The magnetization curve of the spin-(½, 3/2) Heisenberg two-leg ladder

Each cell n ∈ ℤ has spins aₙ and bₙ of lengths ½ and 3/2 (ħ = 1), and

H = H₀ − h Sᶻ_total, with H₀ = Σₙ [aₙ·aₙ₊₁ + bₙ·bₙ₊₁ + 0.75 aₙ·bₙ].

Bound M, the ground state's Sᶻ per cell, for h ≥ 0.

Bounds on energies, M and h are rounded outwards (lower ones down, upper ones up). Widths come from the printed bounds.

Let e(h) be the ground-state energy per cell. At h = 3.6, the translates of

K = a₂·a₃ + 0.5 b₁·b₂ + 0.5 b₂·b₃ + 0.75 a₂·b₂ − 2.75 aᶻ₂ − 0.85 aᶻ₃ − 0.75 bᶻ₁ − 2.1 bᶻ₂ − 0.75 bᶻ₃

add up to H. The lowest sectors of K begin at −5.304 for total Sᶻ = ½ (46 states), −5.601 for 3/2 (38), −5.782 for 5/2 (25) and −5.716 for 7/2 (13). So e(3.6) ≥ −5.782.

Below, L ≤ e comes in the same way from clusters of up to eight spins, with optimized weights. These are separate certificates, which are not printed, and L(3.6) = −5.676 improves on the bound from K. A matrix-product state with ⟨H₀⟩ ≤ ε and magnetization m (both rounded safely) gives e ≤ U = ε − hm, rounded up. Reversing all spins shows that M ≥ 0 for h > 0. A ground state at h is a trial state at h′, so (h′ − h)M ≤ U(h) − L(h′), and the best h′ on each side gives the last column. A cluster certificate proves M = 2 for h > 6.501.

h | ε | m | U | L | proved M
0 | −3.761 | 0 | −3.761 | −3.933 | within ±0.27
0.6 | −3.7173 | 0.1296 | −3.795 | −3.951 | 0 to 0.43
1.2 | −3.5592 | 0.3042 | −3.9242 | −4.074 | 0 to 0.60
1.8 | −3.2769 | 0.4921 | −4.1626 | −4.3 | 0.17 to 0.78
2.4 | −2.8675 | 0.6869 | −4.516 | −4.635 | 0.36 to 0.96
3 | −2.3366 | 0.8835 | −4.9871 | −5.092 | 0.58 to 1.15
3.6 | −1.7038 | 1.0754 | −5.5752 | −5.676 | 0.80 to 1.32
4.2 | −0.9915 | 1.2582 | −6.2759 | −6.373 | 0.99 to 1.48
4.8 | −0.2054 | 1.4329 | −7.0833 | −7.158 | 1.18 to 1.63
5.4 | 0.6667 | 1.604 | −7.9949 | −8.056 | 1.39 to 1.79
6 | 1.6384 | 1.7744 | −9.008 | −9.063 | 1.58 to 1.89
6.6 | 3.0625 | 2 | −10.1375 | −10.1375 | 2

The trial magnetization rises at every step of this grid until it saturates.

At h = 3, the rows 2.4 and 3.6 give (−4.635 + 4.9871)/0.6 ≤ M ≤ (−4.9871 + 5.676)/0.6. That interval depends on the cluster (a run of sites in the order a₁, b₁, a₂, …) as follows.

best of up to three clusters of each length, by the sum of both L | L(2.4) | L(3.6) | M(3) | width, as a part of saturation | time
a₁…b₂ | −5.171 | −6.09 | 0 to 1.84 | 92% | 0.07 s
b₁…b₃ | −4.777 | −5.782 | 0.35 to 1.33 | 49% | 0.3 s
a₁…b₃ | −4.743 | −5.77 | 0.40 to 1.31 | 46% | 0.5 s
b₁…b₄ | −4.657 | −5.677 | 0.55 to 1.15 | 30% | 2 s
first table (up to 8 spins) | −4.635 | −5.676 | 0.58 to 1.15 | 29% | 2 s

The rounded table can't prove an exactly flat plateau, but it limits how wide one can be. A state of magnetization M has ⟨H₀⟩ ≥ L + hM for every row of the first table. To be a ground state it must lie at or below every trial energy, which is possible only between the fields listed here for chosen values of M.

M | ⟨H₀⟩ ≥ | lowest h | highest h
0 | −3.933 | 0 | (−3.5592 + 3.933)/0.3042 ≤ 1.23
1 | −2.076 | (−2.076 + 2.8675)/(1 − 0.6869) ≥ 2.52 | (−0.9915 + 2.076)/(1.2582 − 1) ≤ 4.21